Weighted clusters for the transverse-field Ising ferromagnet on the frustrated bilayer dice lattice, J = (−1, −1, −1, −1), h = 4

Spins 1/2 with Pauli matrices X, Y, Z sit on the infinite frustrated bilayer dice lattice. Its 2D cell has six sites (A1, A2, B1 to B4), and B1(−1,0) is B1 shifted by (−1,0) cells. Each cell's 27 bonds form four symmetry classes:
class 1, J₁ = −1: A1–B1, A1–B1(−1,0), A1–B1(−1,1), A1–B2, A1–B2(−1,0), A1–B2(0,−1), A2–B3, A2–B3(−1,0), A2–B3(0,−1), A2–B4, A2–B4(−1,0), A2–B4(−1,1) (in a layer, making separate nets)
class 2, J₂ = −1: B1–B4, B2–B3 (rungs, making dimers)
class 3, J₃ = −1: A1–A2 (rungs, making dimers)
class 4, J₄ = −1: A1–B3, A1–B3(−1,0), A1–B3(0,−1), A1–B4, A1–B4(−1,0), A1–B4(−1,1), A2–B1, A2–B1(−1,0), A2–B1(−1,1), A2–B2, A2–B2(−1,0), A2–B2(0,−1) (diagonals between the layers, making separate nets)
H = Σ J ZᵢZⱼ − h Σ Xᵢ counts each bond once, with h = 4. Bound the ground-state energy per site, e.

Bounds are rounded outwards (lower ones down, upper ones up). Gaps and percentages come from the printed numbers.

Let z₁, z₂, z₃, z₄ be the means of ⟨ZZ⟩ over each class and x(A), x(B) those of ⟨X⟩ over each letter's sites. Then e = −2z₁ − (1/3)z₂ − (1/6)z₃ − 2z₄ − (4/3)x(A) − (8/3)x(B). A site's X term anticommutes with its half of its bonds, of norm 6.5 at an A site and 3.5 at a B site. Their squares add, so e ≥ −(1/3)√(4² + 6.5²) − (2/3)√(4² + 3.5²) ≥ −6.0875.

Any state bounds e from above. These repeat a unit along the given cell vectors, perhaps with commuting or disjoint gates on top, so that interval arithmetic can evaluate them on the infinite lattice.
optimized unit | repeated by | e ≤
six unentangled spins | (1,0) (0,1) | −5.4438
six spins with 27 commuting gates exp(−iθSᶻSᶻ), one a bond, in local axes | (1,0) (0,1) | −5.4485
one 16-site and one 2-site cluster | (1,1) (1,−2) | −5.4468
one 16-site and one 2-site cluster joined by four 4-site gates | (1,1) (1,−2) | −5.4476

For Anderson's cluster bound, spread one cell's total couplings, −12 for z₁, −2 for z₂, −1 for z₃, −12 for z₄, −8 for x(A) and −16 for x(B), over the matching terms in a cluster, to make an operator W. Averaged over its symmetry copies, ⟨W⟩ = 6e in the ground state, so e ≥ λ/6 for its lowest eigenvalue λ. The weights can be tuned, and other terms added with weights that cancel over equivalent places, since neither changes that average. These are five of 36 clusters tried with tuned weights, each the best trade-off of bound and simplicity in its size range, except II, picked as a weaker contrast:
I, B1 with five of its seven neighbours: B1, B4, A1(1,0), A1(1,−1), A2(1,0), A2(1,−1)
II, a tetrahedron with two of its 14 neighbours: A1, A2, B2, B3, B1(−1,0), B4(−1,0)
III, a class-2 bond with its six neighbours: B1, B4, A1, A2, A1(1,0), A2(1,0), A1(1,−1), A2(1,−1)
IV, B1 with its seven neighbours and three further sites: B1, B4, A1, A1(1,0), A1(1,−1), A2, A2(1,0), A2(1,−1), B2, B2(0,−1), B2(1,−1)
V, a class-3 bond with its twelve neighbours: A1, A2, B1, B2, B3, B4, B1(−1,0), B2(−1,0), B2(0,−1), B3(−1,0), B3(0,−1), B4(−1,0), B1(−1,1), B4(−1,1)

The table has certified lower bounds on e, with the number of free weights in brackets. The gap is from a row's best bound to the best trial state's energy, relative to that energy's magnitude, 5.4485.
cluster | sites | bonds by class | equal weights | tuned weights | added pair terms | added three-site terms | gap | seconds
I | 6 | 4+1+2+4 | −5.4762 | none free | none free | none free | 0.51% | <0.1
II | 6 | 4+2+1+4 | −5.5011 | none free | none free | none free | 0.97% | <0.1
III | 8 | 6+1+3+6 | −5.4566 | none free | none free | none free | 0.15% | <0.1
IV | 11 | 12+1+3+12 | −5.5118 | −5.4537 (7) | −5.4530 (18) | −5.4529 (99) | 0.081% | 25
V | 14 | 12+6+1+12 | −5.4509 | none free | none free | not run | 0.044% | 5

Number the sites of III from 1 to 8. Equal weights put −2 for z₁ on 1–3, 1–5, 1–7, 2–4, 2–6, 2–8; −2 for z₂ on 1–2; −1/3 for z₃ on 3–4, 5–6, 7–8; −2 for z₄ on 1–4, 1–6, 1–8, 2–3, 2–5, 2–7; −4/3 for x(A) on 3, 4, 5, 6, 7, 8; −8 for x(B) on 1, 2. Interval Cholesky factorization proves W ≥ −32.7395, so e ≥ −5.4566.

The best lower bound is the table's entry for V with equal weights, whose certificate isn't printed. So −5.4509 ≤ e ≤ −5.4485, which is 0.0047 to 0.0071 below the unentangled state's −5.4438. Quantum Monte Carlo on 864 sites at temperature 1/10 gives an uncertified −5.4507 ± 0.0009.
uncertified mean | optimum of cluster V | best trial state | difference × coefficient in e
z₁ | 0.7957 | 0.7984 | −0.0054
z₂ | 0.7235 | 0.7263 | −0.0009
z₃ | 0.8776 | 0.8817 | −0.0007
z₄ | 0.7957 | 0.7984 | −0.0054
x(A) | 0.3472 | 0.3433 | 0.0052
x(B) | 0.5317 | 0.5281 | 0.0096
The last column adds up to 0.0024, which is cluster V's gap.

Retuning cluster IV, without added terms, at other values of h gives these bounds, beside some of its uncertified means:
h | e ≥ | x(A) | x(B)
1 | −4.5604 | 0.08 | 0.14
2 | −4.7408 | 0.16 | 0.28
3 | −5.0391 | 0.25 | 0.41
5 | −5.9870 | 0.49 | 0.65
6 | −6.6507 | 0.66 | 0.77
8 | −8.3322 | 0.90 | 0.92
Used as a trial state at another h, the original ground state has energy e + (−(1/3)x(A) − (2/3)x(B))(h − 4), which can't be below that row's bound. Since e ≤ −5.4485, h = 5 gives (1/3)x(A) + (2/3)x(B) ≤ (−5.9870 + 5.4485)/(−1) ≤ 0.539 and h = 3 gives (1/3)x(A) + (2/3)x(B) ≥ (−5.0391 + 5.4485)/1 ≥ 0.409.